Cutting a C₁₆H₁₂ dianion with three hexagons into fragments: lower bounds in the Hubbard model

The neutral parent is C₁₆H₁₂, with the SMILES C=C1C=C2C(=C)C=CC=C2C2=CC=CC=C12. Its 16 carbons, numbered in that order, have one π orbital each, and the 18 bonds are 1–2–3–4–5–6, 7–8–…–16, 2–16, 4–10, 5–7 and 11–16. The Hamiltonian is H = −t Σ hᵢⱼ + U Σ nᵢ↑nᵢ↓, where hᵢⱼ = Σσ (c†ᵢσ cⱼσ + h.c.) hops along a bond. Here t = 1 and U = 8, so energies are in units of t.

We bound E₀, the lowest energy of this finite lattice model with 18 π electrons, using interacting pieces of at most six atoms.

Bounds are rounded outwards (lower ones down, upper ones up). Gaps and percentages come from the printed numbers.

From above, the best determinant found, with Sᶻ = 1, gives 9.507 and a matrix-product state of bond dimension 200 gives E₀ ≤ 7.018, with a hopping energy of −13.0. For a lower bound, put xᵢ = nᵢ − 1 and qᵢ = xᵢ²/2. Since Σxᵢ = 2, the on-site terms equal 8Σqᵢ + 8, and any multiple μ(Σxᵢ − 2) can be subtracted. If H is cut into pieces, E₀ is at least the sum of their lowest eigenvalues, each taken over all electron numbers N and spins S (Anderson's bound).

Start with the stars (an atom and its neighbours). A piece that lies inside a larger one is dropped. Each term is shared equally among those of the 14 pieces that contain it. Here μ = 2.4, which leaves a constant of 12.8. Like pieces share a row.

piece | how many | N, S | energy ≥
−h₁₂ − 0.5(h₂₃ + h₂,₁₆) + 8q₁ + (8/3)(q₂ + q₃) + 2q₁₆ − 2.4x₁ − 0.8(x₂ + x₃) − 0.6x₁₆ | 2 | 4, 1 | −0.967
−0.5(h₂₃ + h₃₄) + (8/3)(q₂ + q₃) + 2q₄ − 0.8(x₂ + x₃) − 0.6x₄ | 4 | 3, 1/2 | −0.530
−0.5(h₂,₁₆ + h₁₁,₁₆ + h₁₅,₁₆) + (8/3)(q₂ + q₁₅) + 2(q₁₁ + q₁₆) − 0.8(x₂ + x₁₅) − 0.6(x₁₁ + x₁₆) | 2 | 4, 1 | −0.757
−0.5(h₄,₁₀ + h₉,₁₀ + h₁₀,₁₁) + 2(q₄ + q₁₀ + q₁₁) + (8/3)q₉ − 0.6(x₄ + x₁₀ + x₁₁) − 0.8x₉ | 2 | 4, 1 | −0.786
−0.5(h₅₇ + h₇₈) + (8/3)(q₅ + q₇ + q₈) − 0.8(x₅ + x₇ + x₈) | 4 | 3, 1/2 | −0.499

So E₀ ≥ 12.8 − 2×0.967 − 4×0.530 − 2×0.757 − 2×0.786 − 4×0.499 = 3.664. The pieces' ground states disagree: ⟨h₅₇⟩ is 0.58 in {4, 5, 6, 7} but 0.89 in {5, 7, 8} (the trial state has 0.69), and ⟨q₄⟩ is 0.032 in {4, 5, 6, 7} but 0.109 in {3, 4, 5, 10} (the trial state has 0.117). Moving a little of a term to the piece where it contributes the higher energy raises the sum.

The next table tunes the shares, then adds a free-electron piece that spans the whole graph (its minimum is −Σ|one-electron levels|), and then lets overlapping pieces trade terms Sᵢ·Sⱼ, xᵢxⱼ and longer hops that cancel in the sum. Each entry has its own tuned μ. A linking piece is a bond that those rings miss, with its neighbours if that makes at most six.

pieces | how many | atoms in each | equal | tuned | free piece | trades | gap/hopping energy | seconds
bonds | 18 | 2 | −1.46 | −1.30 | 0.30 | 0.30 | 52% | 4.1
stars | 14 | 3–4 | 3.94 | 4.90 | 4.90 | 4.91 | 16% | 6.8
connected triples | 26 | 3 | 2.67 | 3.34 | 3.34 | 3.71 | 25% | 12
hexagons with linking pieces | 5 | 4–6 | 5.11 | 5.58 | 5.58 | 5.65 | 11% | 16
connected sets of four | 43 | 4 | 3.10 | 5.21 | 5.21 | 5.29 | 13% | 120
bonds with all their neighbours | 16 | 4–6 | 4.29 | 5.63 | 5.63 | 5.78 | 9.5% | 80

For the bonds with all their neighbours, the three steps remove 49%, 0% and 5% of the equal shares' gap.

Here is a whole certificate on the hexagons with linking pieces, with the shares from the column “tuned” rounded. Here μ = 2.7, which leaves a constant of 13.4. A piece's slack is its mean in the trial state less its bound.

piece | copies | N, S | energy ≥ | slack
−h₁₂ − 0.5h₂₃ − 0.6h₂,₁₆ + 8q₁ + 5.7q₂ + 1.4q₃ + 1.7q₁₆ − 2.7x₁ − 2x₂ − 0.5x₃ − 0.6x₁₆ | 1 | 5, 1/2 | −0.911 | 0.166
−0.5h₂₃ − 0.4(h₂,₁₆ + h₁₁,₁₆) − (h₃₄ + h₁₀,₁₁) − 0.7h₄,₁₀ + 2.3q₂ + 6.6q₃ + 4.6q₄ + 4.7q₁₀ + 4q₁₁ + 1.8q₁₆ − 0.7x₂ − 2.2x₃ − 1.6(x₄ + x₁₁) − 1.5x₁₀ − 0.6x₁₆ | 1 | 7, 1/2 | −2.044 | 0.602
−0.6h₄₅ − h₅₆ − 0.5h₅₇ + 1.7q₄ + 5.7q₅ + 8q₆ + 1.6q₇ − 0.6(x₄ + x₇) − 1.9x₅ − 2.7x₆ | 1 | 5, 1/2 | −0.884 | 0.158
−0.4h₄₅ − 0.3h₄,₁₀ − 0.5h₅₇ − (h₇₈ + h₈₉ + h₉,₁₀) + 1.7q₄ + 2.3q₅ + 6.4q₇ + 8(q₈ + q₉) + 3.3q₁₀ − 0.5x₄ − 0.8x₅ − 2.1x₇ − 2.7(x₈ + x₉) − 1.2x₁₀ | 1 | 7, 1/2 | −1.810 | 0.309
−(h₁₁,₁₂ + h₁₂,₁₃ + h₁₃,₁₄ + h₁₄,₁₅ + h₁₅,₁₆) − 0.6h₁₁,₁₆ + 4q₁₁ + 8(q₁₂ + q₁₃ + q₁₄ + q₁₅) + 4.5q₁₆ − 1.1x₁₁ − 2.7(x₁₂ + x₁₃ + x₁₄ + x₁₅) − 1.5x₁₆ | 1 | 7, 1/2 | −2.235 | 0.268

So E₀ ≥ 13.4 − 0.911 − 2.044 − 0.884 − 1.810 − 2.235 = 5.516. The slacks add up to 1.503, which is this certificate's gap up to rounding, and 40% of that lies in the piece on {2, 3, 4, 10, 11, 16}. The best entry in the table of all the cuts gives 5.78 ≤ E₀ ≤ 7.018.